Second-order bounds on the dipole moment μ_y of benzoxazole

Benzoxazole, C₇H₅NO, has the SMILES c1ccc2ocnc2c1, whose order numbers its heavy atoms. It is held planar, with these (y, z) in Å: C1 (0.73, −1.76), C2 (−0.67, −1.79), C3 (−1.43, −0.61), C4 (−0.69, 0.57), O5 (−1.15, 1.87), C6 (−0.01, 2.61), N7 (1.11, 1.96), C8 (0.71, 0.62), C9 (1.45, −0.56). Hydrogens lie on the outer bisectors, with C–H = 1.09 Å. Ĥ is the Coulomb Hamiltonian of 8 of its 10 valence π electrons (54 electrons in all are frozen) in 8 orbitals: π₂² π₃² π₄² π₅² of Hartree–Fock (RHF) in 6-31G, and the 4 virtual π combinations closest to the STO-3G space. Its rounded integrals define a finite-basis problem, not the continuum one. Energies are in Eh, with totals counted from E(RHF) = −397.109 Eh. The Fock levels are π₂ −0.511, π₃ −0.465 (39% on N7), π₄ −0.343 (31% on C1), π₅ −0.330 (26% on C2), π₆ 0.173 (29% on C6), π₇ 0.218 (32% on C4), π₈ 0.274 (28% on N7) and π₉ 0.444 (19% on C8). Percentages are uncertified weights of orbitals on atoms and, below, of vectors in excitations i → a of the RHF determinant (only the largest are listed).

ψ is the lowest of 1764 ¹A′ states (in Cs), and A is the dipole moment μ_y, Σqy over all charges q, about the centre of nuclear charge (in D). Operators are projected on these states. Enclose ⟨A⟩ in ψ with a width quadratic in the error of the trial states φ: the normalized Møller–Plesset wavefunctions through a given order. A sharp floor under the second level may be used. Bounds are rounded outwards. Widths are taken from the printed bounds; other table entries, intermediate steps and diagnostics use unrounded values.

As exceptions, shares of the width and ratios quoted in the text come from the printed numbers. The bound s on the sine of φ's angle to ψ is rounded up.

The one-electron matrix of A has the rounded eigenvalues −7.04, −4.93, −3.61, −2.9, 0.92, 3.2, 3.77, 6.84, and the frozen electrons add 2.38. Filling the unrounded ones from either end with 4 pairs gives A₋ = −34.6 ≤ A ≤ A₊ = 31.9. The second ¹A′ level (36% π₄ → π₆), rounded down, is β = 0.141. A verified Cholesky factorization of Ĥ − β plus a rank-one term proves that only ψ lies below it (this step needs the whole matrix, and is not timed below). Let E and a be the means in φ, r = (Ĥ − E)φ, σ = ‖r‖ and f = (A − a)φ. By Temple and Eckart, the sine of φ's angle to ψ is at most s = σ/√(σ² + (β − E)²).

For x ⊥ φ, subtracting [Ĥ, |x⟩⟨φ| − |φ⟩⟨x|] from A leaves ⟨A⟩ unchanged since ψ is an eigenstate (the hypervirial theorem). In φ, the mean becomes a′ = a − 2⟨r, x⟩ and the spread ρ = ‖f − Kx‖, where K is Ĥ − E projected off φ. Splitting ψ along and across φ then puts ⟨A⟩ between a′ ∓ 2sρ + s²(A∓ − a′ ∓ 2σ‖x‖), and solving Kx ≈ f removes the term linear in s.

Order 6 has E = −0.0896 and σ = 0.007231, so s = 0.007231/√(0.007231² + 0.2306²) ≈ 0.0314. It has a = −0.8036, ‖f‖ = 6.372 and ⟨r, f⟩ = −0.00135. On f, K has mean 0.46544 and root mean square 0.47591, so the best multiple is x = (0.46544/0.47591²) f = 2.05 f, with ρ = 6.372×√(1 − (0.46544/0.47591)²) ≈ 1.33. With x minimizing ρ among m vectors f, Kf, …:
m | ms | ρ | ‖x‖ | a′ | 2sρ | lower | upper
0 | – | 6.37 | 0 | −0.8036 | 0.399 | −1.24 | −0.37
1 | 6 | 1.33 | 13.1 | −0.7981 | 0.0833 | −0.92 | −0.68
2 | 15 | 0.508 | 14.1 | −0.7950 | 0.0318 | −0.87 | −0.73
4 | 25 | 0.129 | 14.3 | −0.7940 | 0.00808 | −0.836 | −0.753
8 | 37 | 0.0204 | 14.4 | −0.7938 | 0.00128 | −0.829 | −0.760
16 | 56 | 0.000358 | 14.4 | −0.7938 | 2.24×10⁻⁵ | −0.828 | −0.761

At m = 8 the bounds are −0.7938 − 0.00128 − 0.000982×(33.81 + 0.21) and −0.7938 + 0.00128 + 0.000982×(32.69 + 0.21). The two terms in ρ are then 3.7% of the width, against 92% at m = 0. The last x is 33% π₄ → π₆, 24% π₅ → π₇ and 6.5% π₅ → π₆, and its largest contributions to a′ − a are 0.0023 (π₄ → π₆), −0.00062 (π₅ → π₆) and 0.00057 (π₃ π₄ π₅ → π₆ π₇ π₈).

Diagonalization gives −0.7938, from which these errors are counted. Each row uses the first m within 15% of its best width, and the last column divides its width by 0.114, the distance from RHF's −0.908 to the uncertified true −0.794 (A₋ or A₊ marks a bound no better than that):
φ | dimension | σ | s | error of a | of the last a′ | width at m = 0 | m used | lower | upper | relative width
RHF | 1 | 0.265 | 0.883 | −0.11 | 0.081 | 66 | 0 | A₋ | A₊ | 580
order 1 | 153 | 0.115 | 0.479 | −0.11 | 0.013 | 30 | 2 | −11 | 9 | 180
order 2 | 1195 | 0.0639 | 0.274 | −0.079 | 0.0021 | 14 | 4 | −3.6 | 2.0 | 49
order 3 | 1747 | 0.0375 | 0.162 | −0.049 | 0.00028 | 6.1 | 4 | −1.8 | 0.2 | 18
order 4 | 1764 | 0.0221 | 0.0956 | −0.030 | 5.7×10⁻⁵ | 3.2 | 4 | −1.14 | −0.45 | 6.1
order 6 | 1764 | 0.00723 | 0.0314 | −0.0098 | 1.4×10⁻⁵ | 0.87 | 8 | −0.829 | −0.760 | 0.61
order 8 | 1764 | 0.00212 | 0.00918 | −0.0027 | 2.3×10⁻⁶ | 0.25 | 8 | −0.7970 | −0.7907 | 0.055

For RHF the commutator gains less than 15%. From order 1 to order 8, s falls 52-fold, the plain width 120-fold and the corrected one 3200-fold. The RHF value, −0.90778, is first excluded by order 6, and order 8 proves that correlation in this space raises ⟨A⟩ by 0.1107 to 0.1171 D. ⟨A⟩ is negative, as order 4 is the first to prove. Of the uncertified shift, 0.114, changes of occupation (chiefly π₄ −0.077, π₅ −0.087, π₆ +0.084, π₇ +0.076 and π₈ +0.058) supply −0.018. The other 0.132 is off-diagonal, A_pq times the density matrix, with its largest terms from π₂–π₄ (2×3.20×0.00724 ≈ 0.046), π₃–π₆ (2×1.00×0.0229 ≈ 0.046) and π₅–π₆ (2×1.38×0.0119 ≈ 0.033).